Temple and Schur bounds for Fe₄ as a square with coupled diagonals

All 4 sites are Fe³⁺ (s = 5/2). H = Σ J Sᵢ·Sⱼ over 6 bonds (model values, cm⁻¹):
J = 20 on 1–2, 2–3, 3–4
J = 15 on 1–4
J = 11 on 1–3
J = 10 on 2–4
Bound E(S), the lowest energy of total spin S, and find the ground state's spin.

Bounds are rounded outwards (lower ones down, upper ones up), and the squared elements w and the terms of Schur's sum are rounded up. Errors and differences come from the printed numbers.

With S(…) summing spins, H is H₀ = 11 S₁·S₃ + 10 S₂·S₄ + 20 S(1,3)·S(2,4) plus V = −5 S₁·S₄. If S(1,3) and S(2,4) have spins a and b, H₀ has Kambe's levels ε = −4.5 a(a+1) − 5 b(b+1) + 10 S(S+1) − 183.75. Also −5 S₁·S₄ ≥ −5×(5/2)×(5/2) = −31.25.

By Weyl, a sector's nth level is at least its nth ε − 31.25; ρ is this bound for n = 2. Its first Kambe state has ⟨H⟩ = η ≥ E, where each bond of V adds J × projection factors × the dot product of the groups it joins. V's squared elements w to other states follow from 6j symbols, and only nonzero ones are listed. Temple gives E ≥ η − Σw/(ρ − η) if η < ρ. The Schur complement gives E ≥ L if L < ρ and Σ w/(ε − 31.25 − L) ≤ η − L.

S = 0, 6 multiplets: (a, b) = (5, 5) at ε = −468.75, (4, 4) at −373.75, (3, 3) at −297.75, (2, 2) at −240.75, …
  η = −468.75 − 5×(1/2)×(1/2)×(−30) = −431.25, and ρ = −405.
  To (4, 4) at −373.75: w = 5²×275/144 < 47.744
  Temple: E ≥ −431.25 − 47.744/26.25 ≥ −433.069.
  Schur: L = −432.958 works, as 47.744/27.958 ≤ 1.70771 ≤ 1.708.

S = 1, 15 multiplets: (a, b) = (5, 5) at ε = −448.75, (4, 5) at −403.75, (5, 4) at −398.75, (4, 4) at −353.75, …
  η = −448.75 − 5×(1/2)×(1/2)×(−29) = −412.5, and ρ = −435.
  To (4, 5) at −403.75: w = 5²×3/8 = 9.375
  To (5, 4) at −398.75: w = 5²×3/8 = 9.375
  To (4, 4) at −353.75: w = 5²×11/6 < 45.84
  Temple fails, as η ≥ ρ.
  Schur: L = −435.462 works, as 9.375/0.462 + 9.375/5.462 + 45.84/50.462 ≤ 20.2923 + 1.7165 + 0.9085 = 22.9173 ≤ 22.962.

S = 2, 21 multiplets: (a, b) = (5, 5) at ε = −408.75, (4, 5) at −363.75, (5, 4) at −358.75, (3, 5) at −327.75, …
  η = −408.75 − 5×(1/2)×(1/2)×(−27) = −375, and ρ = −395.
  To (4, 5) at −363.75: w = 5²×13/12 < 27.09
  To (5, 4) at −358.75: w = 5²×13/12 < 27.09
  To (4, 4) at −313.75: w = 5²×91/54 < 42.13
  Temple fails, as η ≥ ρ.
  Schur: L = −396.621 works, as 27.09/1.621 + 27.09/6.621 + 42.13/51.621 ≤ 16.712 + 4.0916 + 0.8162 = 21.6198 ≤ 21.621.

Diagonalization certifies −431.83219 ≤ E(0) ≤ −431.83218. Errors from that upper end, relative to η − E ≈ −431.25 + 431.83218 = 0.58218, with Schur and Ritz keeping the lowest Kambe states exactly:
  Weyl: ≥ −500 (11709%)
  Temple: ≥ −433.069 (212%)
  1 state: ≥ −432.958 (193%), ≤ −431.25 (100%)
  2 states: ≥ −431.8356 (0.59%), ≤ −431.8247 (1.3%)
  3 states: ≥ −431.83221 (<0.01%), ≤ −431.83210 (0.014%)
With the true second level, about −350.590, in place of ρ, Temple's formula would give −431.25 − 47.744/80.66 ≈ −431.8419, an error of 1.7%.

For other spins Weyl gives E(3) ≥ −380 from (5, 5), E(4) ≥ −300 from (5, 5), E(5) ≥ −200 from (5, 5), and no less for the rest. That leaves S = 0 and 1 open. With every sector diagonalized, E(0) ≤ −431.83218 and any other spin has E ≥ −413.5902, so 0 is lowest, by at least 18.24198 cm⁻¹.